Building a superpotential for the Tietz potential, one function at a time

In the continuum in three dimensions, H = −½∇² + V(r) in atomic units, with V(r) = −60/(r(1 + r)²). Bound the lowest level E with ℓ = 0 and with ℓ = 1 by factorizing H. Errors are relative to the binding energy.

Bounds are rounded outwards (lower ones down, upper ones up). Errors come from the printed numbers, unless stated otherwise.

For ℓ = 0 and any φ(r), let A = d/dr − 1/r + φ. On reduced radial functions H = ½A†A + L, where L = V + ½(φ′ + 2φ/r − φ²), so E ≥ inf L (Barta), as A†A ≥ 0. If the solution of Au = 0 has a finite norm and energy, it gives the upper bound ⟨L⟩. Maximizing inf L is a convex problem. Of 27 candidate terms, each step adds the one that does best and can be rounded and proved in interval arithmetic, with near ties going to the shorter formula. A few of the others, picked by rank, are compared with it, using unrounded and uncertified optima. The tables give each step's bounds, L at a few radii, and the time to round and prove the lower bound. Errors are measured from the middle of the node count's interval.

1. Alone, a constant leaves an error of 6.9%. Using 1/(0.1 + r) instead would make it 2.2 times as large, and using e^(−10r) instead would make it 2.6 times as large. With φ = 60, L = 60/r − 1800 − 60/(r(1 + r)²) ≥ −1800, tightest at r = ∞. Here u = r exp(−60r).
2. Adding 1/(0.1 + r) removes 94% of the error. That gain would be 99% as large with e^(−10r), 54% with 1/r and under 1% with r e^(−400r²). With φ = 58.15 + 0.21/(0.1 + r), L = 58.15/r − 1690.71125 + 0.21/(r(0.1 + r)) − 12.2115/(0.1 + r) − 0.12705/(0.1 + r)² − 60/(r(1 + r)²) ≥ −1690.8, tightest at r ≈ 0.015 and ∞. Here u = r (0.1 + r)^(−0.21) exp(−58.15r).
3. Adding r e^(−10r) removes 98% of the error. That gain would be 99% as large with e^(−20r), 94% with r e^(−100r²) and under 1% with 1/r. With φ = 58.04 + 0.1962/(0.1 + r) + 16.3r e^(−10r), L = 58.04/r − 1684.3208 + 0.1962/(r(0.1 + r)) − 11.387448/(0.1 + r) − 0.11734722/(0.1 + r)² − 60/(r(1 + r)²) + 24.45e^(−10r) − 1027.552r e^(−10r) − 3.19806r e^(−10r)/(0.1 + r) − 132.845r²e^(−20r) ≥ −1684.42, tightest at r ≈ 0.0079 and 0.028.
4. Adding r e^(−400r²) removes 71% of the error. That gain would be 69% as large with r/(0.0025 + r²). With φ = 57.4 + 0.26001/(0.1 + r) + 25r e^(−10r) − 1.93r e^(−400r²), φ′ = −26.001/(1 + 10r)² + (25 − 250r)e^(−10r) + (1544r² − 1.93)e^(−400r²) and L ≥ −1684.344, tightest at r ≈ 0.016 and 0.042.

A validated node count gives −1684.31294 < E < −1684.31293.
step | lower | error | upper | error | L(0.003) | L(0.011) | L(0.022) | L(0.039) | L(0.08) | time
1 | −1800 | 6.9% | −1684.3098 | 0.00019% | −1681 | −1682 | −1684 | −1687 | −1693 | 8 ms
2 | −1690.8 | 0.39% | −1684.299 | 0.00083% | −1638.8 | −1689.2 | −1689.0 | −1680.5 | −1664.0 | 70 ms
3 | −1684.42 | 0.0064% | −1684.312850 | 5.0×10⁻⁶% | −1684.22 | −1684.40 | −1684.41 | −1684.33 | −1681.85 | 0.2 s
4 | −1684.344 | 0.0018% | −1684.312896 | 2.3×10⁻⁶% | −1684.335 | −1684.339 | −1684.339 | −1684.342 | −1682.86 | 0.2 s

Refitting without one term multiplies the final unrounded error by 97 (a constant), 4000 (1/(0.1 + r)), 45 (r e^(−10r)) and 3.5 (r e^(−400r²)).

For ℓ = 1, L = V + ½(φ′ + 4φ/r − φ²).

1. Alone, 1/(0.2 + r) leaves an error of 16%. Using e^(−5r) instead would make it 1.3 times as large, and using a constant instead would make it 2.0 times as large. With φ = 8/(0.2 + r), L = 16/(r(0.2 + r)) − 36/(0.2 + r)² − 60/(r(1 + r)²) ≥ −398, tightest at r ≈ 0.064. Here u = r² (0.2 + r)⁻⁸.
2. Adding r/(0.04 + r²) removes 95% of the error. That gain would be 99.6% as large with r/√(0.04 + r²). With φ = 6.14/(0.2 + r) + 4.37r/(0.04 + r²), L = 12.28/(r(0.2 + r)) + 10.925/(0.04 + r²) − 21.9198/(0.2 + r)² − 60/(r(1 + r)²) − 26.8318r/((0.2 + r)(0.04 + r²)) − 13.91845r²/(0.04 + r²)² ≥ −346.2, tightest at r ≈ 0.035 and 0.099. Here u = r² (0.2 + r)^(−6.14) (0.04 + r²)^(−2.185).
3. Adding a constant removes 93% of the error. That gain would be 73% as large with r e^(−25r²). With φ = 0.79/(0.2 + r) + 0.36r/(0.04 + r²) + 26.172, L = 52.344/r − 342.486792 + 1.58/(r(0.2 + r)) − 20.67588/(0.2 + r) + 0.9/(0.04 + r²) − 9.42192r/(0.04 + r²) − 0.70705/(0.2 + r)² − 60/(r(1 + r)²) − 0.2844r/((0.2 + r)(0.04 + r²)) − 0.4248r²/(0.04 + r²)² ≥ −343.53, tightest at r ≈ 0.043 and 0.12.

A validated node count gives −343.342808 < E < −343.342807.
step | lower | error | upper | error | L(0.02) | L(0.047) | L(0.079) | L(0.12) | L(0.2) | time
1 | −398 | 16% | −332 | 3.3% | 9 | −376 | −389 | −333 | −233 | 20 ms
2 | −346.2 | 0.83% | −343.04 | 0.088% | −338.9 | −345.4 | −345.5 | −344.7 | −310.0 | 70 ms
3 | −343.53 | 0.055% | −343.34255 | 0.000075% | −341.42 | −343.51 | −343.38 | −343.52 | −342.20 | 0.1 s

At step 2 the dual optimum (uncertified), the lowest-energy distribution that these terms can't rule out, puts probabilities 0.248 and 0.752 at r ≈ 0.0350 and 0.0983. Its ⟨r⟩ ≈ 0.0826 and ⟨V⟩ ≈ −777 compare with the true 0.0847 and −781.

These factorizations alone put the excitation energy between 1340.78 and 1341.01.